Free energy of the Ising antiferromagnet on the edge-decorated honeycomb lattice

The infinite edge-decorated honeycomb lattice has sites A to E in each cell (x,y). The bonds are A–B, A–C, A–E(0,−1), B–D(−1,0), C–D, D–E and their translates, where a bare letter means cell 0. Each site has a spin + or −, and δᵢⱼ is 1 for equal spins and 0 otherwise. The Boltzmann weight has a factor (1/2)^δᵢⱼ for each bond. Up to a shift of the energy's zero, that is H = −ΣJσᵢσⱼ with βJ = −0.347. Z sums these weights on a box of N sites with free boundaries. Bound p = lim (ln Z)/N, which is −βf per site.

Bounds are rounded outwards (lower ones down, upper ones up). Gaps and percentages come from the printed numbers.

The best product state found is uniform. By Gibbs–Bogoliubov, p is at least any state's entropy plus its mean log weight, here ln 2 + (3/5) ln(1/2), so p ≥ 0.2772.

Order the sites by y, then x, then letter, and write the weight as a product of one factor W per site, which depends on that site and on a few earlier ones, its shield. Summing over the last site turns its W into a number R(shield), and so on backwards, so each site multiplies Z by between min R and max R. Moving a positive factor from some sites in one W to their translates in another leaves p unchanged, and can make R more even. Each site is numbered 0, and its shield 1, 2, … is the first k of its list, but always includes those before the semicolon, with which it interacts.
A: E(0,−1); D(−1,0), E(1,−1), E(−1,0), E(2,−1), E(−2,0), E(3,−1), E(−3,0)
B: A, D(−1,0);
C: A; E(1,−1), E(−1,0), E(2,−1), E(−2,0), E(3,−1), E(−3,0), E(4,−1)
D: C; E(1,−1), E(−1,0), E(2,−1), E(−2,0), E(3,−1), E(−3,0), E(4,−1)
E: D; E(−1,0), E(2,−1), E(1,−1), E(−2,0), E(3,−1), E(−3,0), E(4,−1)
Shield states are listed up to reversing all spins.

With nothing moved, only the sites that interact with site 0 matter.
A: W = (1/2)^δ₀₁, and R = 1/2 + 1 = 3/2 always.
B: W = (1/2)^(δ₀₁ + δ₀₂), so R(++) = 1/4 + 1 = 5/4, R(+−) = 2×1/2 = 1.
C: W = (1/2)^δ₀₁, and R = 1/2 + 1 = 3/2 always.
D: W = (1/2)^δ₀₁, and R = 1/2 + 1 = 3/2 always.
E: W = (1/2)^δ₀₁, and R = 1/2 + 1 = 3/2 always.
Hence 3/2 × 1 × 3/2 × 3/2 × 3/2 ≤ e^(5p) ≤ 3/2 × 5/4 × 3/2 × 3/2 × 3/2, and 0.324 ≤ p ≤ 0.370.

At k = 2, move factors from 1,2 of A to 2,0 of D; 1,2 of B to 0,2 of A and 1,2 of D to 0,2 of C.
A: W = (1/2)^δ₀₁ · (14/13)^δ₁₂ · (5/4)^δ₀₂, and R = 35/52 + 14/13 = 7/4 always.
B: W = (1/2)^(δ₀₁ + δ₀₂) · (4/5)^δ₁₂, and R = 1/5 + 4/5 = 1 always.
C: W = (1/2)^δ₀₁ · (40/39)^δ₀₂, so R(++) = 20/39 + 1 = 59/39, R(+−) = 1/2 + 40/39 = 119/78.
D: W = (1/2)^δ₀₁ · (13/14)^δ₀₂ · (39/40)^δ₁₂, so R(++) = 0.4527 + 0.9750 = 1.4277, R(+−) = 0.5000 + 0.9286 = 1.4286.
E: W = (1/2)^δ₀₁, and R = 1/2 + 1 = 3/2 always.
Hence, rounding outwards, 7/4 × 1 × 59/39 × 1.4276 × 3/2 ≤ e^(5p) ≤ 7/4 × 1 × 119/78 × 1.4286 × 3/2, and 0.3470 ≤ p ≤ 0.3489.

At k = 3, move factors from 1,2 of A to 2,0 of D; 1,2 of B to 0,2 of A; 1,2 of C to 0,3 of A and 1,2 of D to 0,2 of C.
A: W = (1/2)^δ₀₁ · (14/13)^δ₁₂ · (5/4)^δ₀₂ · (117/118)^δ₀₃, so R(+++) = 0.667373 + 1.076923 ≈ 1.74430, R(++−) = 0.673077 + 1.067797 ≈ 1.74087, R(+−+) = 0.49576 + 1.25000 = 1.74576, R(+−−) = 0.50000 + 1.23941 = 1.73941.
B: W = (1/2)^(δ₀₁ + δ₀₂) · (4/5)^δ₁₂, and R = 1/5 + 4/5 = 1 always.
C: W = (1/2)^δ₀₁ · (118/117)^δ₁₂ · (41/40)^δ₀₂, so R(+++) = R(++−) = 0.51688 + 1.00855 = 1.52543, R(+−+) = R(+−−) = 0.50000 + 1.02500 = 1.52500.
D: W = (1/2)^δ₀₁ · (13/14)^δ₀₂ · (40/41)^δ₁₂, and R = 130/287 + 40/41 = 10/7 always.
E: W = (1/2)^δ₀₁, and R = 1/2 + 1 = 3/2 always.
Hence, rounding outwards, 1.73940 × 1 × 1.52500 × 10/7 × 3/2 ≤ e^(5p) ≤ 1.74577 × 1 × 1.52543 × 10/7 × 3/2, and 0.34753 ≤ p ≤ 0.34833.

Next, arbitrary moved factors are optimized for each side separately, the lower one by a local search. The upper bound is then the Markov entropy decomposition, which replaces the entropy per site by that of a site given its shield. Gaps are relative to Δ = p − 0.2773, the gain over uniformly random states, which is 0.0706 at the midpoint of the best bounds.
k | shield states | p ≥ | p ≤ | gap/Δ | time
1 | 6 | 0.324 | 0.370 | 65% | 0.05 s
2 | 10 | 0.3471 | 0.3488 | 2.4% | 0.06 s
3 | 18 | 0.34784 | 0.34802 | 0.25% | 0.07 s
4 | 34 | 0.347919 | 0.347939 | 0.028% | 0.07 s
6 | 130 | 0.34792896 | 0.34792918 | 0.00031% | 0.08 s
8 | 514 | 0.347929068 | 0.347929072 | 5.7×10⁻⁶% | 0.2 s

The Bethe approximation, 0.34792869, lies 0.00054% of Δ below the best lower bound. At k = 8, the upper bound is 0.370 with nothing moved, no better with one-site factors, 0.347929075 with pairs, no better with triples, no better with four-site factors and 0.347929072 with all.

The local distribution that attains the k = 8 upper bound has, uncertified, ⟨δᵢⱼ⟩ = 0.333, against 0.500 in the product state. With the weight (1/2)^(δᵢⱼ) changed to w^(δᵢⱼ), the bounds on p are these.
w | product state ≥ | k = 8 ≥ | k = 8 ≤
1/5 | 0.027 | 0.08166 | 0.08211
1/3 | 0.093 | 0.2066373 | 0.2066396
2/5 | 0.152 | 0.26514487 | 0.26514504
1/2 | 0.277 | 0.34792906 | 0.34792908
3/5 | 0.386 | 0.42537493 | 0.42537494
2/3 | 0.449 | 0.47436131 | 0.47436132
4/5 | 0.559 | 0.56671456 | 0.56671457